Order of two Bloch levels at Z in a tetragonal lattice with space group P4/ncc

A particle in the infinite continuum has H = −∇² + V, with

V = C₁ − 0.8 C₂
C₁ = sin 2x cos y sin z − cos x sin 2y sin z
C₂ = sin x sin 2z + sin y sin 2z

The coordinates are the phases bᵢ·r of the cell's reciprocal basis, so ∇² = ∂x² + ∂y² + 1.5∂z², with energies in units of ħ²b₁²/2m. Reciprocal vectors G = (h, j, l) have integer entries, and |G|² = h² + j² + 1.5l².

At Bloch vector k = (0, 0, 1/2), sector A is even under (x, y, z) → (−y, x + π, −z), and odd under (x + π, y + π, −z). Sector B is even under (−x, −y, −z) and (−y + π, x, z). Bound their lowest levels, E_A and E_B, and Δ = E_B − E_A.

Bounds are rounded outwards (lower ones down, upper ones up), and each term in a sum's upper bound is rounded up. Percentages and bounds on Δ come from the printed numbers.

Term by term V ≥ −(1×2 + 0.8×2) = −3.6, and subdividing the cell proves V ≥ v = −1.61.

Sector A has symmetrized waves of kinetic energy 1.375, 2.375, 4.375, …, of which eleven are needed.

function | kinetic energy t | mean square
f₁ = sin x cos(z/2) − sin y cos(z/2) | 1.375 | 1/2
f₂ = cos x cos y sin(z/2) | 2.375 | 1/8
f₃ = cos x cos y sin(3z/2) | 5.375 | 1/8
f₄ = cos 2x sin(3z/2) − cos 2y sin(3z/2) | 7.375 | 1/2
f₅ = sin 2x sin 2y sin(z/2) | 8.375 | 1/8
f₆ = cos(3x + y) sin(z/2) + cos(x − 3y) sin(z/2) | 10.375 | 1/2
f₇ = cos(3x − y) sin(z/2) + cos(x + 3y) sin(z/2) | 10.375 | 1/2
f₈ = sin 2x sin 2y sin(3z/2) | 11.375 | 1/8
f₉ = cos(3x + y) sin(3z/2) + cos(x − 3y) sin(3z/2) | 13.375 | 1/2
f₁₀ = cos(3x − y) sin(3z/2) + cos(x + 3y) sin(3z/2) | 13.375 | 1/2
f₁₁ = cos 2x sin(5z/2) − cos 2y sin(5z/2) | 13.375 | 1/2

C₁f₁ = (1/2) f₂ + (1/2) f₃ − (1/2) f₅ − (1/8) f₆ − (1/8) f₇ − (1/2) f₈ − (1/8) f₉ − (1/8) f₁₀
C₂f₁ = −(1/4) f₄ − (1/4) f₁₁
Vf₁ = 0.5 f₂ + 0.5 f₃ + 0.2 f₄ − 0.5 f₅ − 0.125 f₆ − 0.125 f₇ − 0.5 f₈ − 0.125 f₉ − 0.125 f₁₀ + 0.2 f₁₁

So f₁ has energy θ = 1.375, and squared couplings (after normalization) w₂ = 0.5²/4 = 0.0625, w₃ = 0.5²/4 = 0.0625, w₄ = 0.2² = 0.04, w₅ = 0.5²/4 = 0.0625, w₆ = 0.125² = 0.015625, w₇ = 0.125² = 0.015625, w₈ = 0.5²/4 = 0.0625, w₉ = 0.125² = 0.015625, w₁₀ = 0.125² = 0.015625 and w₁₁ = 0.2² = 0.04. W = V − v is nonnegative with mean 1.61 in f₁, so Cauchy–Schwarz gives W ≥ |Wf₁⟩⟨Wf₁|/⟨f₁, Wf₁⟩ (Aronszajn). This rank-one term lifts the lowest level of −∇² + v from −0.235 to at least E, for any E between that and the next level, 0.765, at which Σ w/(t + v − E) ≤ 1.61²/(E + 0.235) − 1.61. At E = 0.7 the left side is 0.0625/0.065 + 0.0625/3.065 + 0.04/5.065 + 0.0625/6.065 + 0.03125/8.065 + 0.0625/9.065 + 0.07125/11.065 ≤ 0.962 + 0.021 + 0.008 + 0.011 + 0.004 + 0.007 + 0.007 = 1.020 and the right is at least 1.162, so E_A ≥ 0.7. V averages 0 in f₂, so f₁ + u f₂ has energy (1.375 + 0.25 u + 0.59375 u²)/(1 + 0.25 u²), and u = −0.47 gives E_A ≤ 1.32.

Sector B starts at t = 0.375, 1.375, 2.375, …, of which seven are needed.

function | t | mean square
g₁ = cos(z/2) | 0.375 | 1/2
g₂ = sin x sin(3z/2) + sin y sin(3z/2) | 4.375 | 1/2
g₃ = sin(2x + y) sin(z/2) + sin(x − 2y) sin(z/2) | 5.375 | 1/2
g₄ = sin(2x − y) sin(z/2) − sin(x + 2y) sin(z/2) | 5.375 | 1/2
g₅ = sin(2x + y) sin(3z/2) + sin(x − 2y) sin(3z/2) | 8.375 | 1/2
g₆ = sin(2x − y) sin(3z/2) − sin(x + 2y) sin(3z/2) | 8.375 | 1/2
g₇ = sin x sin(5z/2) + sin y sin(5z/2) | 10.375 | 1/2

C₁g₁ = (1/4) g₃ + (1/4) g₄ + (1/4) g₅ + (1/4) g₆
C₂g₁ = (1/2) g₂ + (1/2) g₇
Vg₁ = −0.4 g₂ + 0.25 g₃ + 0.25 g₄ + 0.25 g₅ + 0.25 g₆ − 0.4 g₇

Here θ = 0.375, and w₂ = 0.4² = 0.16, w₃ = 0.25² = 0.0625, w₄ = 0.25² = 0.0625, w₅ = 0.25² = 0.0625, w₆ = 0.25² = 0.0625 and w₇ = 0.4² = 0.16. Now W has mean 1.61, and E = −0.24 lies between −1.235 and −0.235. The sum is 0.16/3.005 + 0.125/4.005 + 0.125/7.005 + 0.16/9.005 ≤ 0.054 + 0.032 + 0.018 + 0.018 = 0.122, against 1.61²/0.995 − 1.61 ≥ 0.995, so E_B ≥ −0.24. V averages 0 in g₂, so g₁ + u g₂ has energy (0.375 − 0.8 u + 4.375 u²)/(1 + u²), and u = 0.099 gives E_B ≤ 0.34.

So far −1.56 ≤ Δ ≤ −0.36, which already puts B lower. Now let P project on a sector's n functions of least kinetic energy, listed above or not. Ritz's upper bound ignores the rest. Schur's lower bound keeps the couplings to them, but lowers V to −1.61 among them. Aronszajn's lowers W = V + 1.61 ≥ 0 to WP(PWP)⁻¹PW, and also bounds the second level, which Temple's inequality needs.

sector | n | Ritz (upper) | Schur | Aronszajn | Temple | (upper − best lower)/splitting | time
A | 1 | 1.38 | 0.66 | 0.70 | −10.89 | 69% | 3 ms
A | 4 | 1.315 | 1.251 | 1.253 | 0.981 | 6.3% | 3 ms
A | 11 | 1.284 | 1.264 | 1.264 | 1.115 | 2.0% | 3 ms
A | 25 | 1.26716 | 1.26689 | 1.26690 | 1.26338 | 0.026% | 4 ms
A | 59 | 1.266935 | 1.266921 | 1.266921 | 1.266595 | 0.0014% | 12 ms
B | 1 | 0.38 | −0.24 | −0.24 | no bound | 63% | 3 ms
B | 3 | 0.38 | 0.23 | 0.24 | −0.43 | 14% | 4 ms
B | 9 | 0.311 | 0.272 | 0.273 | −0.016 | 3.8% | 4 ms
B | 20 | 0.27908 | 0.27862 | 0.27863 | 0.27069 | 0.046% | 5 ms
B | 46 | 0.278726 | 0.278659 | 0.278660 | 0.276988 | 0.0067% | 8 ms
B | 104 | 0.27866376 | 0.27866361 | 0.27866361 | 0.27865692 | 1.5×10⁻⁵% | 21 ms

Hence −0.98827139 ≤ Δ ≤ −0.98825724, and B is lower. Among all the levels at this k (uncertified), E_A is shared by bands 9 and 10 and E_B is shared by bands 1 and 2.

First-order perturbation theory gives Δ = −1. Second order gives 1.375 − 0.0625/1 − 0.0625/4 − 0.04/6 − 0.0625/7 − 0.03125/9 − 0.0625/10 − 0.07125/12 ≈ 1.26562 for A, which is provably too low, by about 0.13% of |Δ|. For B it gives 0.375 − 0.16/4 − 0.125/5 − 0.125/8 − 0.16/10 ≈ 0.27838, which is provably too low, by about 0.029% of |Δ|.

Against E_A ≈ 1.26692 (from a more precise calculation), at n = 11 the Ritz value, 1.28383, is 0.01691 too high and the Schur bound, 1.26400, is 0.00292 too low. The omitted part of the state has mean kinetic energy 12 and mean potential −0.1 (uncertified), where the bound assumes −1.61. Giving every omitted function the least of their kinetic energies, 9.375, makes the Schur bound 1.25625, which multiplies its error by 3.7. Using the floor −3.6 instead makes the Schur bound 1.25817, which multiplies its error by 3.0.